Bottom of the lowest band, from local energies, in a base-centred orthorhombic lattice with space group Ccc2

A particle in the infinite continuum has H = −∇² + V, where

V = C₁ − 2 C₂ − 0.6 C₃
C₁ = cos x cos y
C₂ = sin x sin y cos z
C₃ = sin 2z

The coordinates are the phases bᵢ·r of the conventional cell's reciprocal basis, so ∇² = ∂x² + 1.5∂y² + 2∂z², with energies in units of ħ²b₁²/2m. Reciprocal vectors G = (h, j, l) have integer entries with h + j even, and |G|² = h² + 1.5j² + 2l². Bound the least energy E₀, which is measured from V's mean.

Bounds are rounded outwards (lower ones down, upper ones up). Percentages come from the printed numbers.

Term by term V ≥ −(1×1 + 2×1 + 0.6×1) = −3.6, and subdividing the cell proves V ≥ v = −2.28. To improve on E₀ ≥ −2.28, write H = (∇ + ∇S)†·(∇ + ∇S) + ε, with S real and periodic. Here ε = V + ∇²S − |∇S|² is the local energy of exp(−S). The first term is nonnegative and annihilates exp(−S), so min ε ≤ E₀ ≤ max ε (Barta).

Build S from C₁, C₂ and C₃. Each symmetrized wave C below has −∇²C = tC, so its coefficient in ∇Cᵢ·∇Cⱼ is that in CᵢCⱼ times (tᵢ + tⱼ − t)/2.

wave | t | size at most
C₁ | 2.5 | 1
C₂ | 4.5 | 1
C₃ | 8 | 1
C₄ = cos 2x | 4 | 1
C₅ = sin x sin y sin z | 4.5 | 1
C₆ = cos 2y | 6 | 1
C₇ = cos 2z | 8 | 1
C₈ = cos 2x cos 2y | 10 | 1
C₉ = cos x cos y sin 2z | 10.5 | 1
C₁₀ = sin 2x sin 2y cos z | 12 | 1
C₁₁ = cos 2x cos 2z | 12 | 1
C₁₂ = cos 2y cos 2z | 14 | 1
C₁₃ = cos 2x cos 2y cos 2z | 18 | 1
C₁₄ = sin x sin y sin 3z | 20.5 | 1
C₁₅ = cos 4z | 32 | 1

C₁² = 1/4 + (1/4) C₄ + (1/4) C₆ + (1/4) C₈, so |∇C₁|² = 5/8 + (1/8) C₄ − (1/8) C₆ − (5/8) C₈
C₁C₂ = (1/4) C₁₀, so ∇C₁·∇C₂ = −(5/8) C₁₀
C₁C₃ = C₉, so ∇C₁·∇C₃ = 0
C₂² = 1/8 − (1/8) C₄ − (1/8) C₆ + (1/8) C₇ + (1/8) C₈ − (1/8) C₁₁ − (1/8) C₁₂ + (1/8) C₁₃, so |∇C₂|² = 9/16 − (5/16) C₄ − (3/16) C₆ + (1/16) C₇ − (1/16) C₈ + (3/16) C₁₁ + (5/16) C₁₂ − (9/16) C₁₃
C₂C₃ = (1/2) C₅ + (1/2) C₁₄, so ∇C₂·∇C₃ = 2 C₅ − 2 C₁₄
C₃² = 1/2 − (1/2) C₁₅, so |∇C₃|² = 4 + 4 C₁₅

For S = s₁C₁ + s₂C₂ + s₃C₃, ε has mean −0.625 s₁² − 0.5625 s₂² − 4 s₃², and its terms include C₁ times 1 − 2.5 s₁, C₂ times −2 − 4.5 s₂ and C₃ times −0.6 − 8 s₃.

The coefficients 0.4, −4/9 and −0.075 would make ∇²S cancel V. Tuned for a term-by-term estimate, S = 0.4 C₁ − 0.44 C₂ − 0.075 C₃ gives
ε = −0.2314 − 0.02 C₂ + 0.0405 C₄ − 0.132 C₅ + 0.0563 C₆ − 0.0121 C₇ + 0.1121 C₈ − 0.22 C₁₀ − 0.0363 C₁₁ − 0.0605 C₁₂ + 0.1089 C₁₃ + 0.132 C₁₄ − 0.0225 C₁₅.
The waves add up to at most 0.9532 in size, so E₀ ≥ −1.185.

Tuned for the true minimum, S = 0.25 C₁ − 0.34 C₂ − 0.074 C₃ gives
ε = −0.1259915 + 0.375 C₁ − 0.47 C₂ − 0.008 C₃ + 0.0283125 C₄ − 0.10064 C₅ + 0.0294875 C₆ − 0.007225 C₇ + 0.0462875 C₈ − 0.10625 C₁₀ − 0.021675 C₁₁ − 0.036125 C₁₂ + 0.065025 C₁₃ + 0.10064 C₁₄ − 0.021904 C₁₅.
At (π/2, π/2, 0), ε ≈ −0.514, and subdivision proves −0.544 ≤ ε ≤ 0.46 everywhere.

Since min ε is concave in S, it can be maximized numerically, and then proved by subdivision. The listed waves join S in order of their terms' sizes in the last ε above. The shortfall is measured from the upper end of −0.22497 ≤ E₀ ≤ −0.22496, which Ritz's method and a Schur complement give in 473 fully symmetric functions (the ground state is positive, so it has that symmetry).

waves in S | rounded coefficients of C₁, C₂, C₃ | E₀ ≥ | relative shortfall | time
C₁, C₂ and C₃ | 0.26, −0.34, −0.075 | −0.544 | 142% | 88 ms
+ C₅, C₁₀ | 0.31, −0.39, −0.067 | −0.416 | 85% | 0.2 s
+ C₈, C₁₃, C₁₄ | 0.34, −0.41, −0.072 | −0.318 | 41% | 0.8 s
+ C₄, C₆, C₇, C₉, C₁₁, C₁₂, C₁₅ | 0.36, −0.43, −0.074 | −0.260 | 16% | 0.6 s
+ 15 more from the previous row's ε | 0.37, −0.43, −0.075 | −0.248 | 10% | 0.8 s

Second-order perturbation theory gives −1²×(1/4)/2.5 − 2²×(1/8)/4.5 − 0.6²×(1/2)/8 ≈ −0.2336, which is provably too low, by about 3.8% of |E₀|.

Scale V by λ, and compare the first row's bound and relative shortfall with those of the Schur complement on the 8 functions of least t, which lowers λV among the rest to a floor proved afresh for each λ. Barta's bounds use the unrounded coefficients.

λ | E₀ at most | floor of λV | rounded coefficients in S | Barta | Schur
0.25 | −0.01456335 | −0.569 | 0.087, −0.10, −0.020 | −0.0422 (190%) | −0.01456420 (0.0058%)
1 | −0.22496 | −2.28 | 0.26, −0.34, −0.075 | −0.544 (142%) | −0.22582 (0.38%)
4 | −2.75 | −9.1 | 0.48, −0.86, −0.21 | −4.51 (64%) | −3.23 (17%)
16 | −21.6 | −36.4 | 0.20, −1.9, −0.51 | −25.9 (20%) | −32.7 (51%)

Barta's bound is the higher only at λ = 16.